An exotic atom with one p̄, two K⁻ and two μ⁻ around a charge 5

One p̄, two K⁻ and two μ⁻, with masses rounded to 9, 14/3 and 1, move in the continuum around a fixed point charge, with Coulomb forces alone: H = Σ (pᵢ²/(2mᵢ) − 5/rᵢ) + Σ 1/rᵢⱼ. The K⁻ are bosons. The μ⁻ are spin-½ fermions. Bound the lowest energy E.

Final and intermediate bounds are rounded outwards (lower ones down, upper ones up). Gaps come from the printed bounds.

1. No repulsion. The 1s orbitals have exponents 45, 70/3 and 5 and energies −225/2, −175/3 and −25/2, so E ≥ −225/2 − 2·(175/3) − 2·(25/2) = −1525/6 ≥ −254.17.

2. Pair projections. By Cauchy–Schwarz, 1/rᵢⱼ is at least 1/⟨rᵢⱼ⟩ times the projector on both being in 1s. For 1s exponents a and b, ⟨r⟩ = 3/(2a) + 3/(2b) − (3a² + 7ab + 3b²)/(2(a + b)³). With lengths in units of 1/5:
p̄K⁻: ⟨r⟩ = 3/18 + 3/(28/3) − (3·9² + 7·9·(14/3) + 3·(14/3)²)/(2·(41/3)³) ≤ 0.3702, and 5/0.3702 ≥ 13.506
p̄μ⁻: ⟨r⟩ = 3/18 + 3/2 − (3·9² + 7·9 + 3·1²)/(2·10³) ≤ 1.513, and 5/1.513 ≥ 3.304
K⁻K⁻: ⟨r⟩ = 35/(16·(14/3)) ≤ 0.4688, and 5/0.4688 ≥ 10.665
K⁻μ⁻: ⟨r⟩ = 3/(28/3) + 3/2 − (3·(14/3)² + 7·(14/3) + 3·1²)/(2·(17/3)³) ≤ 1.544, and 5/1.544 ≥ 3.238
μ⁻μ⁻: ⟨r⟩ = 35/16 ≤ 2.188, and 5/2.188 ≥ 2.285
Leaving 1s costs at least 84.37 for p̄, 43.75 for K⁻ and 9.37 for μ⁻. The projectors commute, so it's enough to list the extra energy by how many of each species stay in 1s:
(1, 2, 2): 2·13.506 + 2·3.304 + 10.665 + 4·3.238 + 2.285 = 59.522
(1, 2, 1): 9.37 + 2·13.506 + 3.304 + 10.665 + 2·3.238 = 56.827
(1, 2, 0): 2·9.37 + 2·13.506 + 10.665 = 56.417
(1, 1, 2): 43.75 + 13.506 + 2·3.304 + 2·3.238 + 2.285 = 72.625
(1, 1, 1): 43.75 + 9.37 + 13.506 + 3.304 + 3.238 = 73.168
(0, 2, 2): 84.37 + 10.665 + 4·3.238 + 2.285 = 110.272
In all other cases the excitations alone cost more than the first row. The least is at (1, 2, 0), so E ≥ −1525/6 + 56.417 ≥ −197.75.

3. A trial state. The orbital e^(−ar) has ⟨p²⟩ = a² and ⟨1/r⟩ = a, and repels e^(−br) by ab(a² + 3ab + b²)/(a + b)³. Use e^(−43r) for p̄, e^(−19r) for K⁻ and e^(−2r) for μ⁻, with opposite spins for the two μ⁻.
p̄: 43²/18 − 5·43 ≤ −112.27
K⁻: 19²/(28/3) − 5·19 ≤ −56.32
μ⁻: 2²/2 − 5·2 = −8
p̄K⁻: ⟨1/r⟩ = 43·19·(43² + 3·43·19 + 19²)/62³ ≤ 15.979
p̄μ⁻: ⟨1/r⟩ = 43·2·(43² + 3·43·2 + 2²)/45³ ≤ 1.993
K⁻K⁻: ⟨1/r⟩ = 5·19/8 = 11.875
K⁻μ⁻: ⟨1/r⟩ = 19·2·(19² + 3·19·2 + 2²)/21³ ≤ 1.966
μ⁻μ⁻: ⟨1/r⟩ = 5·2/8 = 1.25
E ≤ −112.27 − 2·56.32 − 2·8 + 2·15.979 + 2·1.993 + 11.875 + 4·1.966 + 1.25 ≤ −183.97.

Result: −197.75 ≤ E ≤ −183.97. The gap is 19.6% of the trial energy's rise above step 1, 70.2. The trial orbitals correspond to charges of about 4.78 for p̄, 4.07 for K⁻ and 2.00 for μ⁻. Step 2 is limited by the escape of two μ⁻ from 1s, which saves 3.105 against (1, 2, 2).

Second case. One p̄, two K⁻ and two μ⁻, with masses rounded to 9, 14/3 and 1, move in the continuum around a fixed point charge, with Coulomb forces alone: H = Σ (pᵢ²/(2mᵢ) − 12/rᵢ) + Σ 1/rᵢⱼ.

1. No repulsion. The 1s orbitals have exponents 108, 56 and 12 and energies −648, −336 and −72, so E ≥ −648 − 2·336 − 2·72 = −1464.

2. Pair projections. With lengths in units of 1/12:
p̄K⁻: ⟨r⟩ = 3/18 + 3/(28/3) − (3·9² + 7·9·(14/3) + 3·(14/3)²)/(2·(41/3)³) ≤ 0.3702, and 12/0.3702 ≥ 32.41
p̄μ⁻: ⟨r⟩ = 3/18 + 3/2 − (3·9² + 7·9 + 3·1²)/(2·10³) ≤ 1.513, and 12/1.513 ≥ 7.93
K⁻K⁻: ⟨r⟩ = 35/(16·(14/3)) ≤ 0.4688, and 12/0.4688 ≥ 25.59
K⁻μ⁻: ⟨r⟩ = 3/(28/3) + 3/2 − (3·(14/3)² + 7·(14/3) + 3·1²)/(2·(17/3)³) ≤ 1.544, and 12/1.544 ≥ 7.77
μ⁻μ⁻: ⟨r⟩ = 35/16 ≤ 2.188, and 12/2.188 ≥ 5.48
Leaving 1s costs at least 486 for p̄, 252 for K⁻ and 54 for μ⁻.
(1, 2, 2): 2·32.41 + 2·7.93 + 25.59 + 4·7.77 + 5.48 = 142.83
(1, 2, 1): 54 + 2·32.41 + 7.93 + 25.59 + 2·7.77 = 167.88
(1, 2, 0): 2·54 + 2·32.41 + 25.59 = 198.41
(1, 1, 2): 252 + 32.41 + 2·7.93 + 2·7.77 + 5.48 = 321.29
(0, 2, 2): 486 + 25.59 + 4·7.77 + 5.48 = 548.15
In all other cases the excitations alone cost more than the first row. The least is at (1, 2, 2), so E ≥ −1464 + 142.83 ≥ −1321.2.

3. A trial state. Use e^(−106r) for p̄, e^(−52r) for K⁻ and e^(−9r) for μ⁻, with opposite spins for the two μ⁻.
p̄: 106²/18 − 12·106 ≤ −647.7
K⁻: 52²/(28/3) − 12·52 ≤ −334.2
μ⁻: 9²/2 − 12·9 = −67.5
p̄K⁻: ⟨1/r⟩ = 106·52·(106² + 3·106·52 + 52²)/158³ ≤ 42.59
p̄μ⁻: ⟨1/r⟩ = 106·9·(106² + 3·106·9 + 9²)/115³ ≤ 8.90
K⁻K⁻: ⟨1/r⟩ = 5·52/8 = 32.5
K⁻μ⁻: ⟨1/r⟩ = 52·9·(52² + 3·52·9 + 9²)/61³ ≤ 8.64
μ⁻μ⁻: ⟨1/r⟩ = 5·9/8 ≤ 5.63
E ≤ −647.7 − 2·334.2 − 2·67.5 + 2·42.59 + 2·8.90 + 32.5 + 4·8.64 + 5.63 ≤ −1275.4.

Result: −1321.2 ≤ E ≤ −1275.4. The gap is 24.3% of the trial energy's rise above step 1, 188.6. The trial orbitals correspond to charges of about 11.8 for p̄, 11.1 for K⁻ and 9.00 for μ⁻.

Third case. One p̄, two K⁻ and two μ⁻, with masses rounded to 9, 14/3 and 1, move in the continuum around a fixed point charge, with Coulomb forces alone: H = Σ (pᵢ²/(2mᵢ) − 20/rᵢ) + Σ 1/rᵢⱼ.

1. No repulsion. The 1s orbitals have exponents 180, 280/3 and 20 and energies −1800, −2800/3 and −200, so E ≥ −1800 − 2·(2800/3) − 2·200 = −12200/3 ≥ −4066.7.

2. Pair projections. With lengths in units of 1/20:
p̄K⁻: ⟨r⟩ = 3/18 + 3/(28/3) − (3·9² + 7·9·(14/3) + 3·(14/3)²)/(2·(41/3)³) ≤ 0.3702, and 20/0.3702 ≥ 54.02
p̄μ⁻: ⟨r⟩ = 3/18 + 3/2 − (3·9² + 7·9 + 3·1²)/(2·10³) ≤ 1.513, and 20/1.513 ≥ 13.21
K⁻K⁻: ⟨r⟩ = 35/(16·(14/3)) ≤ 0.4688, and 20/0.4688 ≥ 42.66
K⁻μ⁻: ⟨r⟩ = 3/(28/3) + 3/2 − (3·(14/3)² + 7·(14/3) + 3·1²)/(2·(17/3)³) ≤ 1.544, and 20/1.544 ≥ 12.95
μ⁻μ⁻: ⟨r⟩ = 35/16 ≤ 2.188, and 20/2.188 ≥ 9.14
Leaving 1s costs at least 1350 for p̄, 700 for K⁻ and 150 for μ⁻.
(1, 2, 2): 2·54.02 + 2·13.21 + 42.66 + 4·12.95 + 9.14 = 238.06
(1, 2, 1): 150 + 2·54.02 + 13.21 + 42.66 + 2·12.95 = 339.81
(1, 1, 2): 700 + 54.02 + 2·13.21 + 2·12.95 + 9.14 = 815.48
(0, 2, 2): 1350 + 42.66 + 4·12.95 + 9.14 = 1453.6
In all other cases the excitations alone cost more than the first row. The least is at (1, 2, 2), so E ≥ −12200/3 + 238.06 ≥ −3828.7.

3. A trial state. Use e^(−180r) for p̄, e^(−90r) for K⁻ and e^(−17r) for μ⁻, with opposite spins for the two μ⁻.
p̄: 180²/18 − 20·180 = −1800
K⁻: 90²/(28/3) − 20·90 ≤ −932.1
μ⁻: 17²/2 − 20·17 = −195.5
p̄K⁻: ⟨1/r⟩ = 180·90·(180² + 3·180·90 + 90²)/270³ ≤ 73.34
p̄μ⁻: ⟨1/r⟩ = 180·17·(180² + 3·180·17 + 17²)/197³ ≤ 16.76
K⁻K⁻: ⟨1/r⟩ = 5·90/8 = 56.25
K⁻μ⁻: ⟨1/r⟩ = 90·17·(90² + 3·90·17 + 17²)/107³ ≤ 16.21
μ⁻μ⁻: ⟨1/r⟩ = 5·17/8 ≤ 10.63
E ≤ −1800 − 2·932.1 − 2·195.5 + 2·73.34 + 2·16.76 + 56.25 + 4·16.21 + 10.63 ≤ −3743.2.

Result: −3828.7 ≤ E ≤ −3743.2. The gap is 26.4% of the trial energy's rise above step 1, 323.5. The trial orbitals correspond to charges of about 20.0 for p̄, 19.3 for K⁻ and 17.0 for μ⁻.